Rotational levels of ³¹P¹H up to J = 16

For the ³Σ⁻ state of ³¹P¹H, with electron spin ignored, let ρ = r/(1.425 Å) > 0 be the scaled bond length and z = 1 − 1/ρ. At rotational quantum number J, in cm⁻¹,

H_J = 8.505(−d²/dρ² + J(J + 1)/ρ²) + V, V = 166100z² − 55000z³ − 175000z⁴ − 154000z⁵ + 780000z⁶.

The constant B = 8.505 belongs to the reduced mass 0.97607 u. V was fitted to CCSD(T)/def2-TZVPP energies from 1.13 to 2.04 Å (rms error 10 cm⁻¹ about its unrounded minimum) and made to keep a single well outside that range; the rounded numbers define H_J.

Bound the lowest eigenvalue E(J) for J ≤ 16, and the rotational constant B₀ = 8.505⟨1/ρ²⟩ of the J = 0 state. All claims are about this model, not about experiment.

Bounds, including the coefficients of linear ones, the range of B₀'s percentage change and any figure marked "at least", are rounded outwards (lower ones down, upper ones up). Gaps and percentages come from the printed numbers.

By Sturm's theorem V ≥ 123740(z − 0.0002)² − 0.1 for all z < 1. The right side is Kratzer's potential, 123740/ρ² − 247430.5/ρ + 123690.4. Its 1/ρ² term joins the centrifugal one, leaving a Coulomb problem at any J. With g = 123740/8.505 = 14549.0888 and n = ½ + √(g + (J + ½)²),

E(J) ≥ 123740·0.9998²·(1 − g/n²) − 0.1.

At J = 0, n = 121.120640 and E ≥ 1021; at J = 16, n = 122.242921 and E ≥ 3263. The curve 123000z², also under V and with its own g = 14462.0811, gives a lower bound β on the next level when n is raised by 1.

Trial functions ρ^p exp(−bρ) have rational moments. For J = 0 take p = 139.26 and b = 138, so that (278.52 − k)⟨zᵏ⁺¹⟩ = (2.52 − 2k)⟨zᵏ⟩ + k⟨zᵏ⁻¹⟩ and ⟨z⟩ = 0.00905, ⟨z²⟩ = 0.00362030, ⟨z³⟩ = 4.606×10⁻⁵, ⟨z⁴⟩ = 3.884×10⁻⁵, ⟨z⁵⟩ = −1.04×10⁻⁷ and ⟨z⁶⟩ = 7.13×10⁻⁷. The kinetic energy is 8.505·138²/277.52 = 583.631 and ⟨V⟩ = 601.331 − 2.534 − 6.797 + 0.016 + 0.556. The sum ε, rounded up below, is an upper bound, and with the variance σ² Temple's lower bound is ε − σ²/(β − ε).

J | Kratzer's bound | p | b | ε | σ² | β | Temple's bound
0 | 1021 | 139.26 | 138 | 1176.21 | 938 | 3013 | 1175.69
4 | 1188 | 139.4 | 138 | 1343.68 | 948 | 3177 | 1343.16
8 | 1622 | 138.8 | 137 | 1777.48 | 1030 | 3601 | 1776.90
12 | 2317 | 138.4 | 136 | 2473.27 | 1160 | 4278 | 2472.62
16 | 3263 | 139.2 | 136 | 3424.13 | 1090 | 5202 | 3423.50

At J = 16 the gap between the bounds, relative to the rotational energy 2248, is 7.2% with Kratzer's curve (200 ms) and 0.028% with Temple's (50 ms, given β). Mixing in the powers ρ^(p−2) to ρ^(p+2) gives [3423.9445, 3423.9463], or 8.0×10⁻⁵% (4 ms, given β, p and b), and with ρ^(p−4) to ρ^(p+4) the gap is 4.4×10⁻⁷% (6 ms). Those nine functions give 1176.05806 ≤ E(0) ≤ 1176.05807, 1343.52645 ≤ E(4) ≤ 1343.52646, 1777.31256 ≤ E(8) ≤ 1777.31257, 2473.09019 ≤ E(12) ≤ 2473.09020 and 3423.94603 ≤ E(16) ≤ 3423.94604.

H_J is linear in λ = J(J + 1), so E is a minimum of linear functions and concave in λ. It lies above the chord from λ = 0 to 272, and below the line given by the J = 0 trial function, whose ⟨1/ρ²⟩ is 276²/(278.52·277.52). For all 17 values of J at once,

1176.05 + 8.26429λ ≤ E(J) ≤ 1176.21 + 8.38189λ.

At J = 8 (λ = 72) this reads 1771.07888 ≤ E ≤ 1779.70608. The chord loses 6.2 there, against 160 for Kratzer's curve.

B₀ is the slope at λ = 0, so it lies between the slopes of the chords on either side. The operator is just as well defined for the unphysical λ = ±¼. Thirteen functions give E ≥ 1173.962496 at λ = −¼, E ≤ 1176.058063 at 0 and E ≥ 1178.153574 at ¼, so 8.38204 ≤ B₀ ≤ 8.38227. Zero-point motion thus changes the rotational constant of ³¹P¹H by −1.446% to −1.443%. Dunham's first-order estimate, with ω = 2√(8.505·166100) and a₁ = −55000/166100 − 2, is B + 3B²(1 + a₁)/ω = 8.38348, too high by at least 0.0012.

Concavity also makes the rigid rotor E(0) + B₀λ an upper bound. Its certified excess, beside the usual centrifugal estimate (8.505²/166100)λ², is:

J | excess | estimate
4 | [0.1724, 0.1771] | 0.17420
8 | [2.252, 2.269] | 2.2576
12 | [10.566, 10.602] | 10.5981
16 | [32.026, 32.090] | 32.219

At J = 16 the estimate is too high by at least 0.12.

Gaps and ratios use the printed bounds unless stated. Intermediate decimals and uncertified values are each rounded from full precision.